A two-dimensional donor in a disc with a magnetic field: Temple and Lehmann bounds

In effective atomic units, H = ½(−i∇ + A)² − 2/r acts in the 2D continuum region r < 1, with ψ = 0 at r = 1. The vector potential A_φ = 4r describes a uniform field B = 8. States go as e^(imφ). Enclose E, the lowest level with m = −3. Levels are counted within that sector.

Bounds, including intermediate ones, are rounded outwards (lower ones down, upper ones up). Gaps and percentages come from the printed numbers.

If E < ρ ≤ E₂, the second level, then (H − E)(H − ρ) ≥ 0. That gives Temple's E ≥ ⟨H⟩ − variance/(ρ − ⟨H⟩) whenever ⟨H⟩ < ρ. Here ½(m/r + A_φ)² = 4.5/r² − 12 + 8r². The terms −12 + 8r² are at least −12. Removing the wall at r = 1 lowers every level, to the Coulomb level n = 3 + 3/2 = 9/2, so E₂ ≥ −2²/(2·4.5²) − 12 ≥ −12.10. A share 0.059 of the kinetic energy holds −2/r above its level n = 7/2, −(8/49)/0.059. The other 0.941 sees the empty cavity, whose second level exceeds 47.63, so E₂ ≥ 0.941·47.63 − (8/49)/0.059 − 12 ≥ 30.05. The tangent 2/r ≤ (23/32)/r² + 32/23 turns the empty cavity's Bessel order 3 into 11/4. That function's second positive zero exceeds 9.429, so E₂ ≥ 9.429²/2 − 32/23 − 12 ≥ 31.06. Rounding down, take ρ = 31.

Put r = x and write the radial function as r³ f(x). On 0 < x < 1,
  Hf = [−x f″ − 7f′ − (4 + 24x − 16x³)f]/(2x).
The measure is x⁷ dx, and f needs f(1) = 0. The first three basis functions are
  f₁ = 1 − x,  Hf₁ = (3/2)/x − 10 + 12x + 8x² − 8x³
  f₂ = x − x²,  Hf₂ = −(7/2)/x + 6 − 10x + 12x² + 8x³ − 8x⁴
  f₃ = x² − x³,  Hf₃ = −8 + (23/2)x − 10x² + 12x³ + 8x⁴ − 8x⁵
i, j | ⟨fᵢ, fⱼ⟩ | ⟨fᵢ, Hfⱼ⟩ | ⟨Hfᵢ, Hfⱼ⟩
1, 1 | 1/360 | 1849/55440 | 2507/2184
1, 2 | 1/495 | 2897/102960 | 12889/10010
2, 2 | 1/660 | 1663/65520 | 16297/10920
1, 3 | 1/660 | 131/5460 | 399605/288288
2, 3 | 1/858 | 4087/180180 | 617867/376992
3, 3 | 1/1092 | 2521/120120 | 11205553/6126120

Alone, f₁ has ⟨H⟩ = 1849/154 ≈ 12.0 and variance 269.1. Subtracting 269.1/19 ≈ 14.2 gives E ≥ −2.2.
The 2×2 secular equation ε² − 57.6401ε + 429.764 ≈ 0 has roots 8.7993 and 48.841 (rounded up), so E ≤ 8.7993. Lehmann's vector, which maximizes the Temple bound, is near
  f = 5f₁ − 4f₂ = 5 − 9x + 4x²,
  Hf = (43/2)/x − 74 + 100x − 8x² − 72x³ + 32x⁴,
with ⟨H⟩ = 11779/1326 ≈ 8.883 and variance 4.269. Subtracting 4.269/22.12 ≈ 0.193 gives E ≥ 8.690.
The 3×3 secular equation ε³ − 153.679ε² + 5125.57ε − 33836.1 ≈ 0 has roots 8.7814, 35.091 and 109.81 (rounded up), so E ≤ 8.7814. Lehmann's vector is near
  f = 8f₁ − 10f₂ + 3f₃ = 8 − 18x + 13x² − 3x³,
  Hf = 47/x − 164 + (461/2)x − 86x² − 108x³ + 104x⁴ − 24x⁵,
with ⟨H⟩ = 54149/6162 ≈ 8.78757 and variance 1.5748. Subtracting 1.5748/22.212 ≈ 0.07090 gives E ≥ 8.7166.

More polynomials close the gap, which is given relative to Δ = E₂ − E ≈ 26.1:
functions | Ritz upper | Temple with Ritz's vector | Lehmann lower | gap/Δ | seconds
1 | 13 | −3 | −3 | 0.61 | 0.002
2 | 8.80 | 8.35 | 8.69 | 0.0042 | 0.002
3 | 8.782 | 8.656 | 8.724 | 0.0022 | 0.003
4 | 8.7680 | 8.7544 | 8.7640 | 1.5e-4 | 0.004
6 | 8.767419 | 8.767338 | 8.767389 | 1.1e-6 | 0.007
8 | 8.767416622 | 8.767416443 | 8.767416558 | 2.5e-9 | 0.01

The lower bound that each floor gives, with three functions (the last is min Hψ/ψ for a polynomial with one node):
floor | ρ | Lehmann
free atom | −12.1 | no bound
shared kinetic energy | 30.05 | 8.7212
inverse-square tangent | 31.06 | 8.7243
local energy | 34.8 | 8.7342
At ρ = 31, raising the lower bound from 8.724 to 8.767416558 closes 75% of the 3-function gap.

Local-energy bounds on the same level with ∂ψ/∂r = −σψ at r = 1:
σ | lower | upper
0 | −0.129 | −0.128
1 | 1.372 | 1.373
10 | 6.222 | 6.223
∞ (ψ = 0) | 8.767 | 8.768
The level crosses zero between σ = 0 and 1.